Extinction rate of an epidemic with a latent stage

Each site of an infinite chain is empty (0) or holds a particle (exposed, E, or infectious, I). Strings of adjacent sites change as follows:
I → 0 at rate 1
E → I at rate 1.5
I0 → IE and 0I → EI at rate 0.5 each
II → 00 at rate 2
Bound the gap α above the empty state: the supremum of the rates at which the mean particle number decays exponentially from every finite start.

Bounds are rounded outwards (lower ones down, upper ones up). The percentage width comes from the printed bounds.

Let [w] count the occurrences of a pattern w, with * for any site, and let a prime denote the expected rate of change. Empty sites can be eliminated, as in [E0] = [E] − [EE] − [EI]. Then
[E]′ = −1.5[E] + [I] − 0.5[EI] − 0.5[IE] − [II]
[I]′ = 1.5[E] − [I] − 4[II]
[EE]′ = −3[EE] + 0.5[E*I] − 0.5[EEI] − 0.5[EII] + 0.5[I*E] − 0.5[IEE] − 0.5[IIE]
[EI]′ = 0.5[I] + 1.5[EE] − 3[EI] − 0.5[II] − 2[EII] + 0.5[I*I] − 0.5[IEI] − 0.5[III]
[IE]′ = 0.5[I] + 1.5[EE] − 3[IE] − 0.5[II] + 0.5[I*I] − 0.5[IEI] − 2[IIE] − 0.5[III]
[II]′ = 1.5[EI] + 1.5[IE] − 4[II] − 4[III]

Lower bounds. These equations need not close. It is enough to find a combination F, at least a multiple of the particle number, with F′ ≤ −γF in every finite configuration; then α ≥ γ.
- F = [E] + [I] has F′ = −0.5[EI] − 0.5[IE] − 5[II]. On the configurations E, I, EE, EI, IE, II, −F′/F is 0, 0, 0, 0.25, 0.25, 2.50. In general −F′ = 0.5[EI] + 0.5[IE] + 5[II] ≥ 0, which does not show decay.
- F = 100[E] + 79[I] − 51[EE] − 46[EI] − 46[IE] − 48[II] = 49[E] + 31[I] + 46[0E] + 48[0I] + 5[E0] + 7[EI] has F′ = −31.5[E] − 25[I] + 15[EE] + 16[EI] + 16[IE] − 178[II] − 25.5[E*I] + 25.5[EEI] + 117.5[EII] − 25.5[I*E] − 46[I*I] + 25.5[IEE] + 46[IEI] + 117.5[IIE] + 238[III]. On the configurations E, I, EE, EI, IE, II, −F′/F is 0.32, 0.32, 0.32, 0.30, 0.30, 2.07. In general −F′ − 0.28F = 0.14[I] + 3.12[0E] + 2.74[0I] + 0.38[E0] + 2.78[EE] + 2.18[II] + 100[0II] + 25.5[E0I] + 8[EII] + 25.5[I0E] + 46[I0I] + 92[II0] ≥ 0, so α ≥ 0.28.

Upper bounds. Ending the process once its particles span more than 2 sites only speeds the decay. The shapes E, I, EE, EI, IE, II then have the generator G = [[−1.5,1.5,0,0,0,0], [0,−2,0,0.5,0.5,0], [0,0,−3,1.5,1.5,0], [1,0,0,−3,0,1.5], [1,0,0,0,−3,1.5], [0,2,0,0,0,−5]]. The vector f = (62, 30, 50, 37, 37, 14) has −Gf = (48, 23, 39, 28, 28, 10) ≤ 0.780f, so α ≤ 0.780. Widths 1, 2, 3, 5, 7 with f optimized give 1.50, 0.767, 0.561, 0.492, 0.4807 (the last in 1 s).

An F with F′ ≥ −γF likewise gives α ≤ γ. Linear programs over the patterns up to each length, verified in integers, give:
length | α ≥ | α ≤ | seconds
1 | none | 5.00 | 0.2
2 | 0.312 | 1.08 | 0.2
3 | 0.462 | 0.625 | 0.2
4 | 0.4750 | 0.523 | 0.7
5 | 0.4778 | 0.494 | 7

So 0.4778 ≤ α ≤ 0.4807, a width of 0.60% of the upper bound. Of the lengths tried, 2 is the first to prove exponential extinction.